Lehmann's and Ritz's bounds from two functions for a quartic single well

(a) A particle on the line has H = −d²/dx² + V with V = x⁴ + x³/10 + x² − 2x (ħ²/2m = 1). E₀ < E₁ < … are its levels. Enclose E₀ and E₁ with 2 × 2 matrices.
(b) As in (a), with V = x⁴ + x³/2 + x² − 2x.

Bounds, including those on roots, are rounded outwards (lower ones down, upper ones up). Percentage gaps come from the rounded numbers as printed.

(a) The harmonic potential V₀ = 121x²/36 − 121x/72 has levels eₙ = (11/6)(2n + 1) − 121/576. Since
  V − V₀ + 5/3 = x⁴ + x³/10 − 85x²/36 − 23x/72 + 5/3 = (x² + x/20 − 5/4)² + (49/540)(x − 15/14)² + 493x²/10800 ≥ 0
min–max gives E₂ ≥ 5159/576 − 5/3 = 4199/576 > 29/4.

Put K = H − 29/4, and take χ₁ = φ = e^(−x²) and χ₂ = xφ. Then Kχ₁ = (x⁴ + x³/10 − 3x² − 2x − 21/4)φ and Kχ₂ = (x⁵ + x⁴/10 − 3x³ − 2x² − 5x/4)φ. Averaging over the normalized φ², x is Gaussian with mean 0 and variance 1/4, so ⟨x⟩ = 0, ⟨x²⟩ = 1/4, ⟨x³⟩ = 0, ⟨x⁴⟩ = 3/16, ⟨x⁵⟩ = 0, ⟨x⁶⟩ = 15/64, ⟨x⁷⟩ = 0, ⟨x⁸⟩ = 105/256, ⟨x⁹⟩ = 0 and ⟨x¹⁰⟩ = 945/1024. Then
  A₁₁ = (χ₁, Kχ₁) = ⟨x⁴ + x³/10 − 3x² − 2x − 21/4⟩ = 3/16 − 3/4 − 21/4 = −93/16
  A₁₂ = (χ₁, Kχ₂) = ⟨x⁵ + x⁴/10 − 3x³ − 2x² − 5x/4⟩ = 3/160 − 1/2 = −77/160
  A₂₂ = (χ₂, Kχ₂) = ⟨x⁶ + x⁵/10 − 3x⁴ − 2x³ − 5x²/4⟩ = 15/64 − 9/16 − 5/16 = −41/64
  B₁₁ = (Kχ₁, Kχ₁) = ⟨x⁸ + x⁷/5 − 599x⁶/100 − 23x⁵/5 − 19x⁴/10 + 219x³/20 + 71x²/2 + 21x + 441/16⟩ = 105/256 − 1797/1280 − 57/160 + 71/8 + 441/16 = 2807/80
  B₁₂ = (Kχ₁, Kχ₂) = ⟨x⁹ + x⁸/5 − 599x⁷/100 − 23x⁶/5 + 21x⁵/10 + 227x⁴/20 + 47x³/2 + 13x² + 105x/16⟩ = 21/256 − 69/64 + 681/320 + 13/4 = 5609/1280
  B₂₂ = (Kχ₂, Kχ₂) = ⟨x¹⁰ + x⁹/5 − 599x⁸/100 − 23x⁷/5 + 61x⁶/10 + 47x⁵/4 + 23x⁴/2 + 5x³ + 25x²/16⟩ = 945/1024 − 12579/5120 + 183/128 + 69/32 + 25/64 = 6253/2560
and the overlaps are S = [[1, 0], [0, 1/4]]. A is negative definite, with determinant 22349/6400.

Write E = 29/4 − s. Ritz's det(A + sS) = 0 is 1600s² − 13400s + 22349 = 0, with roots of at least 6.076 and 2.298. Lehmann's det(B + sA) = 0 is 5721344s² − 53178712s + 108956487 = 0, with roots of at most 6.246 and 3.05. The latter is Ritz's method for 1/K on the vectors Kχ, and gives lower bounds on E₀ and E₁, since K has no third negative level.

So 1.004 ≤ E₀ ≤ 1.174 and 4.200 ≤ E₁ ≤ 4.952, gaps of 4.9% and 21% of the numerical spacing. The uncertified numerical values are 1.0584 and 4.5623.

(b) The harmonic potential V₀ = 4x² − 4x/3 has levels eₙ = 2(2n + 1) − 1/9. Since
  V − V₀ + 5/2 = x⁴ + x³/2 − 3x² − 2x/3 + 5/2 = (x² + x/4 − 31/20)² + (3/80)(x + 13/9)² + 13/675 ≥ 0
min–max gives E₂ ≥ 89/9 − 5/2 = 133/18 > 22/3.

Put K = H − 22/3, and take χ₁ = φ = e^(−x²) and χ₂ = xφ. Then Kχ₁ = (x⁴ + x³/2 − 3x² − 2x − 16/3)φ and Kχ₂ = (x⁵ + x⁴/2 − 3x³ − 2x² − 4x/3)φ. Averaging over the normalized φ², x is Gaussian with mean 0 and variance 1/4, so ⟨x⟩ = 0, ⟨x²⟩ = 1/4, ⟨x³⟩ = 0, ⟨x⁴⟩ = 3/16, ⟨x⁵⟩ = 0, ⟨x⁶⟩ = 15/64, ⟨x⁷⟩ = 0, ⟨x⁸⟩ = 105/256, ⟨x⁹⟩ = 0 and ⟨x¹⁰⟩ = 945/1024. Then
  A₁₁ = (χ₁, Kχ₁) = ⟨x⁴ + x³/2 − 3x² − 2x − 16/3⟩ = 3/16 − 3/4 − 16/3 = −283/48
  A₁₂ = (χ₁, Kχ₂) = ⟨x⁵ + x⁴/2 − 3x³ − 2x² − 4x/3⟩ = 3/32 − 1/2 = −13/32
  A₂₂ = (χ₂, Kχ₂) = ⟨x⁶ + x⁵/2 − 3x⁴ − 2x³ − 4x²/3⟩ = 15/64 − 9/16 − 1/3 = −127/192
  B₁₁ = (Kχ₁, Kχ₁) = ⟨x⁸ + x⁷ − 23x⁶/4 − 7x⁵ − 11x⁴/3 + 20x³/3 + 36x² + 64x/3 + 256/9⟩ = 105/256 − 345/256 − 11/16 + 9 + 256/9 = 2579/72
  B₁₂ = (Kχ₁, Kχ₂) = ⟨x⁹ + x⁸ − 23x⁷/4 − 7x⁶ + x⁵/3 + 26x⁴/3 + 24x³ + 40x²/3 + 64x/9⟩ = 105/256 − 105/64 + 13/8 + 10/3 = 2863/768
  B₂₂ = (Kχ₂, Kχ₂) = ⟨x¹⁰ + x⁹ − 23x⁸/4 − 7x⁷ + 13x⁶/3 + 32x⁵/3 + 12x⁴ + 16x³/3 + 16x²/9⟩ = 945/1024 − 2415/1024 + 65/64 + 9/4 + 4/9 = 10481/4608
and the overlaps are S = [[1, 0], [0, 1/4]]. A is negative definite, with determinant 8605/2304.

Write E = 22/3 − s. Ritz's det(A + sS) = 0 is 576s² − 4920s + 8605 = 0, with roots of at least 6.087 and 2.454. Lehmann's det(B + sA) = 0 is 19825920s² − 180881016s + 358717063 = 0, with roots of at most 6.21 and 2.914.

So 1.123 ≤ E₀ ≤ 1.247 and 4.419 ≤ E₁ ≤ 4.880, gaps of 3.5% and 13% of the numerical spacing. The uncertified numerical values are 1.1634 and 4.6791.